Ground-state bootstrap of two coupled Kerr oscillators with one-photon driving

Bosonic modes a and b have, with no cut-off on the number of quanta,
  H = a†²a² + 0.5(a† + a) + b†²b² + 0.5(b† + b) − 2(a†b† + ab).
Bound its lowest eigenvalue E₀ on both sides.

Bounds, including derived ones, are rounded outwards (lower ones down, upper ones up). Widths and growth factors come from the printed numbers, and keep two significant digits.

Means are taken in a ground state, averaged over (a, b) → (b, a) and complex conjugation, so they are real. The equations of motion are
  [a, H] = 2a†a² − 2b† + 0.5
  [b, H] = 2b†b² − 2a† + 0.5
Stationarity, ⟨[O, H]⟩ = 0, gives
  O = a: 2⟨a†a²⟩ − 2⟨b⟩ + 0.5 = 0
  O = a²: 4⟨a†a³⟩ + 2⟨a²⟩ − 4⟨b†a⟩ + ⟨a⟩ = 0
  O = ab: 2⟨a†a²b⟩ + 2⟨b†ab²⟩ − 2⟨a†a⟩ − 2⟨b†b⟩ + 0.5⟨a⟩ + 0.5⟨b⟩ − 2 = 0
  O = b: 2⟨b†b²⟩ − 2⟨a⟩ + 0.5 = 0
No operator lowers the ground energy, so ⟨O†[H, O]⟩ ≥ 0:
  O = a: −2⟨a†²a²⟩ + 2⟨ab⟩ − 0.5⟨a⟩ ≥ 0
  O = a†: 2⟨a†²a²⟩ + 4⟨a†a⟩ − 2⟨ab⟩ + 0.5⟨a⟩ ≥ 0
  O = a†a: 2⟨ab⟩ − 0.5⟨a⟩ ≥ 0
  O = a†b: 2⟨a†²b†a²b⟩ − 2⟨a†b†²ab²⟩ + 2⟨a†a²b⟩ + 4⟨a†b†ab⟩ − 2⟨b†ab²⟩ − 2⟨b†²b²⟩ − 0.5⟨a†ab⟩ + 0.5⟨b†ab⟩ + 4⟨ab⟩ − 0.5⟨b⟩ ≥ 0

For a short certificate, H equals −6.5 + v†Gv, where the positive pivots of G's Gaussian elimination show that it is a sum of squares:
  v = (b†b, a†a, b, a, b†, a†, 1), G = [1, 0, −0.488, −0.461, 0.488, 0.461, −1.52; 0, 1, −0.461, −0.488, 0.461, 0.488, −1.52; −0.488, −0.461, 1.14, −0.061, 0, −1, 1.46; −0.461, −0.488, −0.061, 1.14, −1, 0, 1.46; 0.488, 0.461, 0, −1, 0.9, 0.061, −1.448; 0.461, 0.488, −1, 0, 0.061, 0.9, −1.448; −1.52, −1.52, 1.46, 1.46, −1.448, −1.448, 4.7], pivots ≈ 1.0, 1.0, 0.69, 0.31, 0.0045, 0.0044, 0.069
So E₀ ≥ −6.5.

By themselves, squares O†O with O above degree 2 add nothing, since their leading terms can't cancel. They count in the rows that impose both ⟨O†O⟩ ≥ 0 and ⟨O†[H, O]⟩ ≥ 0. The table has the least and greatest ⟨H⟩ that the constraints allow, for all O up to a degree, from exactly checked semidefinite duals. The width between them is relative to 1.50, the best upper bound's gain over the best coherent state, whose energy is about −4.112.

constraints | free moments | lower | upper | width | seconds
squares only | 21 | −5.6198 | none | — | 0.04
both, degree 2 | 29 | −5.6198 | −3.50 | 1.4 | 0.08
both, degree 3 | 66 | −5.61351 | −5.573 | 0.027 | 0.5
both, degree 4 | 123 | −5.61306285 | −5.6130601 | 1.8×10⁻⁶ | 5

A trial state with 30 oscillator states a mode gives E₀ ≤ −5.61306284. With constraints left out at degree 4, and a looser tolerance that alone can cost up to 2×10⁻⁸, each bound's distance from the opposite end of the best interval, [−5.61306285, −5.61306284], grows by the factor in brackets:

restriction | lower | upper
O above degree 2 only annihilates | −5.6186 (×5.5×10⁵) | −5.31 (×1.1×10⁵)
O above degree 2 has at most one creation operator | −5.613103 (×4000) | −5.6080 (×1800)
no O above degree 2 mixes modes | −5.6143 (×1.2×10⁵) | −5.35 (×96000)
⟨O†[H, O]⟩ ≥ 0 only to degree 3, stationarity kept | −5.61306300 (×16) | −5.613048 (×5.4)
⟨O†O⟩ only to degree 3 | −5.613088 (×2500) | −5.6103 (×1000)

With ⟨H⟩ at most the trial state's energy, the constraints bound other means, beside uncertified values.

mean of | certified at degree 4 | an optimum with squares only
a†a | [1.47780, 1.47781] | 1.48
a†²a² | [1.49467, 1.49468] | 1.49
a† + a | [−2.10530, −2.10529] | −2.10
a†² + a² | [1.42662, 1.42663] | 1.42
a†b + b†a | [1.69539, 1.69540] | 1.68
a†b† + ab | [3.24855, 3.24856] | 3.25
a†b†ab | [2.68575, 2.68576] | 2.69

The best coherent state, rounded to a = −1.1 and b = −1.1, gives E₀ ≤ −4.111. The ratio ⟨a†²a²⟩/⟨a†a⟩² is in [0.6843, 0.6845], so the number distribution is narrower than Poisson's. The variance of a + a† is in [0.9499, 0.9501], below the vacuum's 1. The covariance of a†a and b†b is positive, in [0.50182, 0.50187].